Pairing of 17 active spin-½ fermions in an evenly spaced ladder of 10-fold levels: quasi-spin bounds

The model keeps seven levels at ε = 0, 1, 2, 3, 4, 5, 6 (in model units), with room for 5, 5, 5, 5, 5, 5, 5 time-reversed pairs. Of the 17 spin-½ fermions, one in level 2 stays unpaired (seniority 1), and its fixed energy 1 is left out. With p_j pairs in level j, and S₊ = Σ S_j₊ creating a pair in any state,
H = 2 p₂ + 4 p₃ + 6 p₄ + 8 p₅ + 10 p₆ + 12 p₇ − G S₊S₋, G = 0.3.
Bound the lowest energy E in this sector.

Bounds are rounded outwards (lower ones down, upper ones up), and the terms that go into them to the safe side. Gaps come from the printed numbers, unless stated otherwise.

Blocking leaves Ω = 5, 4, 5, 5, 5, 5, 5 places for 8 pairs. The levels are quasi-spins 5/2, 2, 5/2, 5/2, 5/2, 5/2, 5/2, with S_j₊S_j₋ = p_j(Ω_j − p_j + 1). The Fermi sea p = (5, 3, 0, 0, 0, 0, 0) gives E ≤ 6 − 0.3·(5·1 + 3·2) = 2.7. The total quasi-spin is ≤ 17, so its Casimir gives S₊S₋ ≤ 8·27 = 216 and E ≥ 6 − 0.3·216 = −58.8. The state φ that attains 216 fills each level to 4/17, and has energy (4/17)·208 − 64.8 ≤ −15.85.

Schur complement. The state φ draws 8 of 34 places without replacement, so its energy variance is (8·26/33)·[1816/34 − (208/34)²] ≤ 100.762. Orthogonal to φ the quasi-spin is ≤ 16, so S₊S₋ ≤ 7·26 and H ≥ 6 − 0.3·182 = −48.6. With φ's energy rounded down, the lower root of (−15.859 − E)(−48.6 − E) = 100.762 gives E ≥ −51.44.

Cooper pairs as bosons. Since p_j ≥ S_j₊S_j₋/Ω_j, Cauchy–Schwarz shows that each pair has at least the energy z, for any z < 0 with G Σ Ω_j/(2ε_j − z) ≤ 1. At z = −5.627 that sum is 0.3·(5/5.627 + 4/7.627 + 5/9.627 + 5/11.627 + 5/13.627 + 5/15.627 + 5/17.627) < 1, so E ≥ 8·(−5.627) ≥ −45.02.

Two-level pieces. Write H as a sum of six pieces, each with one step of the spectrum and a share of G, so that E is at least the sum of their minima. With q pairs above level k, a piece is tridiagonal in q, for two quasi-spins that Perron–Frobenius makes maximal.
k | piece | quasi-spins | q | lowest ≥
1 | 2 q − 0.063 S₊S₋ | 5/2, 29/2 | 3 to 8 | −1.928
2 | 2 q − 0.072 S₊S₋ | 9/2, 25/2 | 0 to 8 | −6.167
3 | 2 q − 0.069 S₊S₋ | 7, 10 | 0 to 8 | −8.170
4 | 2 q − 0.057 S₊S₋ | 19/2, 15/2 | 0 to 8 | −8.011
5 | 2 q − 0.036 S₊S₋ | 12, 5 | 0 to 8 | −5.714
6 | 2 q − 0.003 S₊S₋ | 29/2, 5/2 | 0 to 5 | −0.532
Piece 1 has diagonal (0.582, 0.944, 1.558, 2.424, 3.542, 4.912) and off-diagonal −0.063·(√520, √1000, 36, √1288, √880). Shifted by 1.928, its pivots are 2.51, 2.05, 1.55, 1.03, 0.520, 0.12 > 0.
Piece 6 has diagonal (−0.528, 1.502, 3.544, 5.598, 7.664, 9.742) and off-diagonal −0.003·(√880, √1288, 36, √1000, √520). Shifted by 0.532, its pivots are 0.00400, 0.0540, 3.86, 6.13, 8.19, 10 > 0.
Summing all six, E ≥ −30.53.

Barta. No off-diagonal element of H is positive, so E is at least the least local energy Hψ/ψ of any ψ > 0. With the amplitude Π x_j^p_j on each placement of the 8 pairs, Hψ/ψ = Σ 2ε_j p_j − G[8 + (Σ p_j/x_j)(Σ (Ω_j − p_j) x_j)]. For x = 1, 0.795, 0.604, 0.5, 0.427, 0.372, 0.33, the five lowest of the 2,751 fillings p and the highest are
(0, 0, 5, 3, 0, 0, 0): 38 − 0.3·(8 + 14.279·14.825) ≥ −27.91
(0, 0, 3, 5, 0, 0, 0): 42 − 0.3·(8 + 14.967·15.033) ≥ −27.90
(0, 0, 0, 0, 0, 5, 3): 86 − 0.3·(8 + 22.532·16.495) ≥ −27.90
(0, 0, 0, 5, 3, 0, 0): 54 − 0.3·(8 + 17.026·15.564) ≥ −27.90
(0, 0, 0, 0, 3, 5, 0): 74 − 0.3·(8 + 20.467·16.204) ≥ −27.90
(4, 0, 0, 0, 0, 0, 4): 48 − 0.3·(8 + (532/33)·14.025) ≥ −22.23
So E ≥ −27.91.

The projected BCS state (S₁₊ + 0.78 S₂₊ + 0.62 S₃₊ + 0.5 S₄₊ + 0.42 S₅₊ + 0.35 S₆₊ + 0.31 S₇₊)⁸|blocked⟩/8! has a squared norm of about 3565, the t⁸ coefficient of (1 + t)⁵ (1 + 0.6084 t)⁴ (1 + 0.3844 t)⁵ (1 + 0.25 t)⁵ (1 + 0.1764 t)⁵ (1 + 0.1225 t)⁵ (1 + 0.0961 t)⁵. It has ⟨p⟩ ≈ 2.52, 1.50, 1.36, 0.966, 0.718, 0.518, 0.414 and, from unrounded values, Σ 2ε_j⟨p_j⟩ ≤ 30.13707 and ⟨S₊S₋⟩ ≥ 185.57735, so E ≤ 30.13707 − 0.3·185.57735 ≤ −25.5361. Barta's least and greatest local energies Hψ/ψ for a converged ψ > 0 (2,751 components, 0.1 s) give −25.5455 ≤ E ≤ −25.5454, with ⟨p⟩ ≈ 2.53, 1.51, 1.35, 0.969, 0.706, 0.528, 0.406. That upper bound is a gain of 28.2454 on the sea, of which this projected state misses 0.033%.

The column G = 0.3 gives the gap from each lower bound above to −25.5454, as a share of that gain. The other two use their own gains, and retuned, unrounded bounds.
method | G = 0.075 | G = 0.3 | G = 1.2 | time
Casimir | 2122% | 118% | 20% | <1 ms
Schur | 2094% | 92% | 4.2% | <1 ms
bosons | 286% | 69% | 14% | 0.2 s
two-level pieces | 395% | 18% | 0.81% | 0.2 s
Barta | 219% | 8.4% | 0.31% | 0.1 s